Casimir bounds for Mn₁₅ as a tube of 3 stacked pentagons

Sites 1…5, 11…15 are Mn⁴⁺ (s = 3/2); sites 6…10 are Mn³⁺ (s = 2). H = Σ J Sᵢ·Sⱼ over 25 bonds (model values, cm⁻¹):
J = 40 on 1–6, 2–7, 3–8, 4–9, 5–10, 6–11, 7–12, 8–13, 9–14, 10–15
J = 20 on 1–2, 1–5, 2–3, 3–4, 4–5, 11–12, 11–15, 12–13, 13–14, 14–15
J = 12 on 6–7, 6–10, 7–8, 8–9, 9–10
Bound E₀, the lowest of its 3.3×10⁹ energies, by splitting H into solvable pieces.

Bounds are rounded outwards (lower ones down, upper ones up). Gaps, the slack and its shares come from the printed numbers.

If H is a sum of pieces, E₀ is at least the sum of their lowest eigenvalues. S(A) sums the spins on the sites A, so S(A)² = Σ s(s+1) + 2Σ Sᵢ·Sⱼ. Two such spins of sizes a and b, coupled to c (written a ⊗ b → c), have S(A)·S(B) = [c(c+1) − a(a+1) − b(b+1)]/2. Images are under the 20 symmetries generated by (2 5)(3 4)(7 10)(8 9)(12 15)(13 14), (1 2 3 4 5)(6 7 8 9 10)(11 12 13 14 15) and (1 11)(2 12)(3 13)(4 14)(5 15).

Minimizing each bond, E₀ ≥ −10×20×(3/2)×(3/2 + 1) − 10×40×(3/2)×(2 + 1) − 5×12×2×(2 + 1) = −2910. That would need S₆·S(1,7,10,11) = −2×4.5 − 2×6 = −21, below its minimum −16.

A star is a site with some of its neighbours. A linear program shares the couplings among stars:
  6 S₆·S(1,7,10,11) ≥ −6×2×(7 + 1) = −96; likewise S₇·S(2,6,8,12), S₈·S(3,7,9,13), S₉·S(4,8,10,14) and S₁₀·S(5,6,9,15)
  10 S₁·S(2,5,6) ≥ −10×(3/2)×(5 + 1) = −90 [10 images]
  24 S₆·S(1,11) ≥ −24×2×(3 + 1) = −192; likewise S₇·S(2,12), S₈·S(3,13), S₉·S(4,14) and S₁₀·S(5,15)
Pairs in several pieces get their full J: 2×10 = 20 on 1–2; 24 + 10 + 6 = 40 on 1–6; 2×6 = 12 on 6–7 (and pairs equivalent by symmetry). So E₀ ≥ −5×96 − 10×90 − 5×192 = −2340. Bicliques such as S(1,7)·S(2,6) gain nothing.

S(A)², S(B)² and S(A)·S(B) commute, so mixed pieces are solvable too, bonded or not:
  −0.3 S(1,6)·S(2,3,8,9) + 0.3 S(1,6)² + 0.05 S(2,3,8,9)² is least at 7/2 ⊗ 7 → 21/2: −0.3×24.5 + 0.3×15.75 + 0.05×56 = 0.175 [20 images]
  −0.6 S₆·S(2,7,8,9,12) + 0.15 S(2,7,8,9,12)² is least at 2 ⊗ 4 → 6: −0.6×8 + 0.15×20 = −1.8 [10 images]
  −0.8 S₁·S(2,3,4,7) + 0.25 S(2,3,4,7)² is least at 3/2 ⊗ 3/2 → 3: −0.8×2.25 + 0.25×3.75 = −0.8625 [20 images]
  11.2 S₆·S(1,7,10,11) + 1.6 S(1,7,10,11)² is least at 2 ⊗ 7 → 5: 11.2×(−16) + 1.6×56 = −89.6 [5 images]
  −5.4 S(6,8)·S(2,7,12) + 0.5 S(6,8)² + 5.4 S(2,7,12)² is least at 4 ⊗ 2 → 6: −5.4×8 + 0.5×20 + 5.4×6 = −0.8 [5 images]
  10 S₁·S(2,5,6) + 1.45 S(2,5,6)² is least at 3/2 ⊗ 5 → 7/2: 10×(−9) + 1.45×30 = −46.5 [10 images]
  5 S₆·S(1,11) − 7.3 S(1,11)² is least at 2 ⊗ 3 → 1: 5×(−8) − 7.3×12 = −127.6 [5 images]
  −0.1 S₁·S₃ ≥ −0.1×(3/2)×(3/2) = −0.225; likewise S₁·S₄, S₂·S₄, S₂·S₅, S₃·S₅, S₁₁·S₁₃, S₁₁·S₁₄, S₁₂·S₁₄, S₁₂·S₁₅ and S₁₃·S₁₅
Pairs in several pieces get their full J: 2×10 + 4×0.5 + 2×0.1 − 2×0.3 − 2×0.8 = 20 on 1–2; 2.9 + 2×0.5 − 0.1 − 2×0.3 − 4×0.8 = 0 on 1–3; 11.2 + 10.8 + 10 + 5 + 2×0.6 + 2×0.5 + 2×0.3 + 2×0.1 = 40 on 1–6; 3.2 + 2.9 + 0.5 + 0.3 + 2×0.1 − 0.3 − 0.6 − 0.8 − 5.4 = 0 on 1–7; 0.5 + 0.3 + 0.1 − 3×0.3 = 0 on 1–8; 10.8 + 3.2 + 2×0.3 − 14.6 = 0 on 1–11; 2×11.2 + 4×0.3 + 4×0.1 − 2×0.6 − 2×5.4 = 12 on 6–7; 3.2 + 1 + 2×0.3 − 8×0.3 − 4×0.6 = 0 on 6–8 (and pairs equivalent by symmetry). Subtract the squares' s(s+1) terms, 52×3.75 + 80×6 = 675. So E₀ ≥ 20×0.175 − 10×1.8 − 20×0.8625 − 5×89.6 − 5×0.8 − 10×46.5 − 5×127.6 − 10×0.225 − 675 = −2264.

Any state's mean energy bounds E₀ from above. A collinear state with 2, 4, 6, 8, 10, 12, 14 down frustrates 1–5, 6–10, 11–15 and gives −10×120 − 4×48 − 8×45 + 2×45 + 48 = −1614. In a coupled state Sᵢ acts as gᵢS(A) (projection theorem), with g = 1 at first. Joining A to B adds the energy K times the product S(A)·S(B), where K = Σ J gᵢgⱼ over the bonds between them:
  Align S(1,11) to 3: g = 1/2.
  Align S(2,12) to 3: g = 1/2.
  Align S(3,9) to 7/2: g = 3/7 for s = 3/2 and 4/7 for s = 2.
  Align S(5,15) to 3: g = 1/2.
  Align S(8,14) to 7/2: g = 3/7 for s = 3/2 and 4/7 for s = 2.
  S(5,15) with S₁₀, 3 ⊗ 2 → 1: product (2 − 12 − 6)/2 = −8, K = 2×40×(1/2) = 40, energy −320; g scales by (12 − 8)/2 = 2 and −1.
  S(1,11) with S₆, 3 ⊗ 2 → 1: product (2 − 12 − 6)/2 = −8, K = 2×40×(1/2) = 40, energy −320; g scales by (12 − 8)/2 = 2 and −1.
  S(3,9) with S(5,10,15), 7/2 ⊗ 1 → 9/2: product (24.75 − 15.75 − 2)/2 = 3.5, K = 12×(−1)×(4/7) = −48/7, energy −24; g scales by (15.75 + 3.5)/24.75 = 7/9 and 2/9.
  S(3,5,9,10,15) with S₄, 9/2 ⊗ 3/2 → 3: product (12 − 24.75 − 3.75)/2 = −8.25, K = 20×(1/3) + 20×(2/9) + 40×(4/9) = 260/9, energy −715/3; g scales by (24.75 − 8.25)/12 = 11/8 and −3/8.
  S(3,4,5,9,10,15) with S₁₃, 3 ⊗ 3/2 → 9/2: product (24.75 − 12 − 3.75)/2 = 4.5, K = 0, energy 0; g scales by (12 + 4.5)/24.75 = 2/3 and 1/3.
  S(3,4,5,9,10,13,15) with S(8,14), 9/2 ⊗ 7/2 → 1: product (2 − 24.75 − 15.75)/2 = −19.25, K = 40×(11/36)×(4/7) + 12×(11/27)×(4/7) + 40×(11/27)×(3/7) + 40×(1/3)×(4/7) + 20×(1/3)×(3/7) + 20×(11/54)×(3/7) = 1826/63, energy −10043/18; g scales by (24.75 − 19.25)/2 = 11/4 and −7/4.
  S(3,4,5,8,9,10,13,14,15) with S₇, 1 ⊗ 2 → 3: product (12 − 2 − 6)/2 = 2, K = 12×(−1) = −12, energy −24; g scales by (2 + 2)/12 = 1/3 and 2/3.
  S(1,6,11) with S(3,4,5,7,8,9,10,13,14,15), 1 ⊗ 3 → 4: product (20 − 2 − 12)/2 = 3, K = 2×20×(121/648) + 12×(−1)×(2/3) + 12×(−1)×(−121/648) = 277/162, energy 277/54; g scales by (2 + 3)/20 = 1/4 and 3/4.
  S(1,3…11,13,14,15) with S(2,12), 4 ⊗ 3 → 1: product (2 − 20 − 12)/2 = −15, K = 2×20×(1/4)×(1/2) + 20×(121/576)×(1/2) + 2×40×(1/2)×(1/2) + 20×(11/48)×(1/2) = 8465/288, energy −42325/96.
So E₀ ≤ −2×320 − 2×24 − 715/3 − 10043/18 + 277/54 − 42325/96 < −1920.0, with S = 1.

method | certified E₀ | relative gap to −2094.6
25 bonds | ≥ −2910.0 | 39%
+ 95 stars | ≥ −2340.0 | 12%
+ 10 bicliques | ≥ −2340.0 | 12%
85 pieces as above | ≥ −2264.0 | 8.1%
best mixed pieces found on pairs, ≤ 6 connected sites, stars or bicliques (0.1 s) | ≥ −2259.4 | 7.9%
SDP, ⟨O†O⟩ ≥ 0 for O linear in the spins (10 moments, <0.1 s) | ≥ −2795.4 | 33%
SDP, O quadratic (339 moments, 0.4 s) | ≥ −2115.8 | 1.0%
collinear | ≤ −1614.0 | 23%
coupled | ≤ −1920.0 | 8.3%
matrix-product state (80 multiplets kept, S = 0, 3 s) | ≤ −2094.6 | 0

Uncertified ⟨Sᵢ·Sⱼ⟩, averaged over images, in the matrix-product state (coupled state in brackets): −1.98 (−1.49) on 1–2, −3.79 (−3.76) on 1–6, −3.05 (−1.98) on 6–7. The last split's slack, −2094.6 + 2264 = 169.4, divides among its pieces by how far their means in that state (from unrounded correlations) exceed their minima:
piece | mean | minimum | share with images
−5.4 S(6,8)·S(2,7,12) + 0.5 S(6,8)² + 5.4 S(2,7,12)² | 7.0 | −0.8 | 23%
10 S₁·S(2,5,6) + 1.45 S(2,5,6)² | −43.4 | −46.5 | 18%
11.2 S₆·S(1,7,10,11) + 1.6 S(1,7,10,11)² | −83.5 | −89.6 | 18%
−0.8 S₁·S(2,3,4,7) + 0.25 S(2,3,4,7)² | 0.3 | −0.8625 | 14%
−0.3 S(1,6)·S(2,3,8,9) + 0.3 S(1,6)² + 0.05 S(2,3,8,9)² | 0.97 | 0.175 | 9%
5 S₆·S(1,11) − 7.3 S(1,11)² | −124.6 | −127.6 | 9%
−0.6 S₆·S(2,7,8,9,12) + 0.15 S(2,7,8,9,12)² | −0.5 | −1.8 | 8%
−0.1 S₁·S₃ | −0.06 | −0.225 | 1%